Cutting a square antiprism into fragments: lower bounds in the Hubbard model

The eight sites have one orbital each, and the 16 bonds are 1–2–…–8, 1–3, 1–7, 1–8, 2–4, 2–8, 3–5, 4–6, 5–7 and 6–8. The Hamiltonian is H = −t Σ hᵢⱼ + U Σ nᵢ↑nᵢ↓, where hᵢⱼ = Σσ (c†ᵢσ cⱼσ + h.c.) hops along a bond. Here t = 1 and U = 8, so energies are in units of t.

We bound E₀, the lowest energy of this finite lattice model with eight electrons, using interacting pieces of at most five sites.

Bounds are rounded outwards (lower ones down, upper ones up), unless marked “about”. Gaps and percentages come from the printed numbers.

From above, the best determinant found, which breaks spin symmetry with |n↑ − n↓| up to 0.91, gives −2.873 and a Lanczos vector of spin 0 over 4900 determinants gives E₀ ≤ −3.651, with a hopping energy of −7.55. For a lower bound, put xᵢ = nᵢ − 1 and qᵢ = xᵢ²/2. Since Σxᵢ = 0, the on-site terms equal 8Σqᵢ, and any multiple μΣxᵢ can be subtracted. If H is cut into pieces, E₀ is at least the sum of their lowest eigenvalues, each taken over all electron numbers N and spins S (Anderson's bound).

Start with the stars (a site and its neighbours). Each term is shared equally among those of the eight pieces that contain it. Here μ = 0. Like pieces share a row.

piece | how many | N, S | energy ≥
−0.25(h₁₂ + h₂₃ + h₃₄ + h₄₅) − (1/3)(h₁₃ + h₂₄ + h₃₅) + 1.6(q₁ + q₂ + q₃ + q₄ + q₅) | 8 | 5, 1/2 | −0.706

So E₀ ≥ −8×0.706 = −5.648. The pieces' ground states disagree: ⟨h₁₃⟩ is 0.90 in {1, 2, 3, 4, 5} but 1.15 in {1, 2, 3, 4, 8} (the symmetry-averaged trial state has 0.52), and ⟨q₁⟩ is 0.049 in {1, 2, 3, 4, 5} but 0.084 in {1, 2, 3, 7, 8} (the trial state has 0.061). Moving a little of a term to the piece where it contributes the higher energy raises the sum.

The next table tunes the shares, then adds a free-electron piece that spans the whole graph (its minimum is −Σ|one-electron levels|), and then lets overlapping pieces trade terms Sᵢ·Sⱼ, xᵢxⱼ and longer hops that cancel in the sum. Each entry has its own tuned μ.

pieces | how many | sites in each | equal | tuned | free piece | trades | gap/hopping energy | seconds
bonds | 16 | 2 | −19.78 | −19.78 | −11.55 | −11.55 | 105% | 0.2
stars | 8 | 5 | −5.65 | −4.89 | −4.89 | −4.71 | 14% | 1.0
connected triples | 32 | 3 | −10.98 | −7.63 | −7.61 | −7.58 | 52% | 0.8
triangles and squares | 10 | 3–4 | −7.21 | −7.18 | −7.18 | −6.96 | 44% | 0.7
connected sets of four | 58 | 4 | −9.88 | −5.87 | −5.87 | −5.66 | 27% | 2.5
fused triangles and squares (joined in pairs where they share a bond) | 16 | 4–5 | −6.50 | −5.48 | −5.48 | −5.27 | 21% | 1.2

For the stars, the three steps remove 38%, 0% and 9% of the equal shares' gap. Without the free piece, the tuned bonds do worse than simply dropping U, which gives about −13.66.

Here is a whole certificate on the stars, with the shares from the column “trades” rounded. Here μ = 0.25. One piece is left with no terms. Copies are images under the symmetries of H. A piece's slack is its mean in the symmetry-averaged trial state less its bound.

piece | copies | N, S | energy ≥ | slack
−0.19(h₁₂ + h₄₅) − 0.37(h₁₃ + h₃₅) − 0.31(h₂₃ + h₃₄) − 0.26h₂₄ + 0.72(q₁ + q₅) + 0.83(q₂ + q₄) + 4.9q₃ − 0.05(x₁ + x₅) − 0.04(x₂ + x₄) − 0.07x₃ − 0.41(x₁x₂ + x₄x₅) + 0.32(x₁x₃ + x₃x₅) + 0.41(x₂x₃ + x₃x₄) − 0.64x₂x₄ − 0.06(S₁·S₂ + S₄·S₅) + 0.04(S₁·S₃ + S₃·S₅) + 0.06(S₂·S₃ + S₃·S₄) − 0.08S₂·S₄ | 8 | 5, 1/2 | −0.596 | 0.140

So E₀ ≥ −8×0.596 = −4.768. The best entry in the table of all the cuts gives −4.71 ≤ E₀ ≤ −3.651.